Bottom of the lowest band, from local energies, in a body-centred orthorhombic lattice with space group Immm

A particle in the infinite continuum has H = −∇² + V, where

V = 0.5 C₁ + 0.4 C₂
C₁ = cos x cos z
C₂ = cos y cos z

The coordinates are the phases bᵢ·r of the conventional cell's reciprocal basis, so ∇² = ∂x² + 1.5∂y² + 0.5∂z², with energies in units of ħ²b₁²/2m. Reciprocal vectors G = (h, j, l) have integer entries with h + j + l even, and |G|² = h² + 1.5j² + 0.5l². Bound the least energy E₀, which is measured from V's mean.

Bounds are rounded outwards (lower ones down, upper ones up). Percentages come from the printed numbers.

Term by term, V ≥ v = −(0.5×1 + 0.4×1) = −0.9. To improve on E₀ ≥ −0.9, write H = (∇ + ∇S)†·(∇ + ∇S) + ε, with S real and periodic. Here ε = V + ∇²S − |∇S|² is the local energy of exp(−S). The first term is nonnegative and annihilates exp(−S), so min ε ≤ E₀ ≤ max ε (Barta).

Build S from C₁ and C₂. Each symmetrized wave C below has −∇²C = tC, so its coefficient in ∇Cᵢ·∇Cⱼ is that in CᵢCⱼ times (tᵢ + tⱼ − t)/2.

wave | t | size at most
C₁ | 1.5 | 1
C₂ | 2 | 1
C₃ = cos 2z | 2 | 1
C₄ = cos x cos y | 2.5 | 1
C₅ = cos 2x | 4 | 1
C₆ = cos x cos y cos 2z | 4.5 | 1
C₇ = cos 2x cos 2z | 6 | 1
C₈ = cos 2y | 6 | 1
C₉ = cos 2y cos 2z | 8 | 1

C₁² = 1/4 + (1/4) C₃ + (1/4) C₅ + (1/4) C₇, so |∇C₁|² = 3/8 + (1/8) C₃ − (1/8) C₅ − (3/8) C₇
C₁C₂ = (1/2) C₄ + (1/2) C₆, so ∇C₁·∇C₂ = (1/4) C₄ − (1/4) C₆
C₂² = 1/4 + (1/4) C₃ + (1/4) C₈ + (1/4) C₉, so |∇C₂|² = 1/2 + (1/4) C₃ − (1/4) C₈ − (1/2) C₉

For S = s₁C₁ + s₂C₂, ε has mean −0.375 s₁² − 0.5 s₂², and its terms include C₁ times 0.5 − 1.5 s₁ and C₂ times 0.4 − 2 s₂.

The coefficients 1/3 and 0.2 would make ∇²S cancel V. Tuned for a term-by-term estimate, S = 0.33 C₁ + 0.2 C₂ gives
ε = −0.0608375 + 0.005 C₁ − 0.0236125 C₃ − 0.033 C₄ + 0.0136125 C₅ + 0.033 C₆ + 0.0408375 C₇ + 0.01 C₈ + 0.02 C₉.
The waves add up to at most 0.17907 in size, so E₀ ≥ −0.2400.

Tuned for the true minimum, S = 0.29 C₁ + 0.19 C₂ gives
ε = −0.0495875 + 0.065 C₁ + 0.02 C₂ − 0.0195375 C₃ − 0.02755 C₄ + 0.0105125 C₅ + 0.02755 C₆ + 0.0315375 C₇ + 0.009025 C₈ + 0.01805 C₉.
At (π/2, π/2, 0), ε ≈ −0.1383, and subdivision proves −0.1527 ≤ ε ≤ 0.086 everywhere.

Since min ε is concave in S, it can be maximized numerically, and then proved by subdivision. The listed waves join S in order of their terms' sizes in the last ε above. The shortfall is measured from the upper end of −0.062300 ≤ E₀ ≤ −0.062299, which Ritz's method and a Schur complement give in 784 fully symmetric functions (the ground state is positive, so it has that symmetry).

waves in S | rounded coefficients of C₁, C₂ | E₀ ≥ | relative shortfall | time
C₁ and C₂ | 0.30, 0.19 | −0.1523 | 144% | 65 ms
+ C₄, C₇ | 0.33, 0.19 | −0.1153 | 85% | 0.1 s
+ C₃, C₆, C₉ | 0.32, 0.20 | −0.0874 | 40% | 0.3 s
+ C₅, C₈ | 0.33, 0.20 | −0.0727 | 17% | 0.4 s
+ 9 more from the previous row's ε | 0.33, 0.20 | −0.0639 | 2.6% | 1.8 s
+ 18 more from the previous row's ε | 0.33, 0.20 | −0.06245 | 0.24% | 1.0 s

The dual of the first row minimizes the energy over densities subject only to the uncertainty relation ⟨−∇²⟩ ≥ (9/16) ⟨C₁⟩²/⟨3/8 + (1/8) C₃ − (1/8) C₅ − (3/8) C₇⟩ and those for other mixtures of C₁ and C₂. These means are uncertified:

mean of | relaxed density | ground state
C₁ | −0.35 | −0.17
C₂ | −0.26 | −0.10
−∇² | 0.13 | 0.063

Second-order perturbation theory gives −0.5²×(1/4)/1.5 − 0.4²×(1/4)/2 ≈ −0.06167, which is provably too high, by about 1.0% of |E₀|.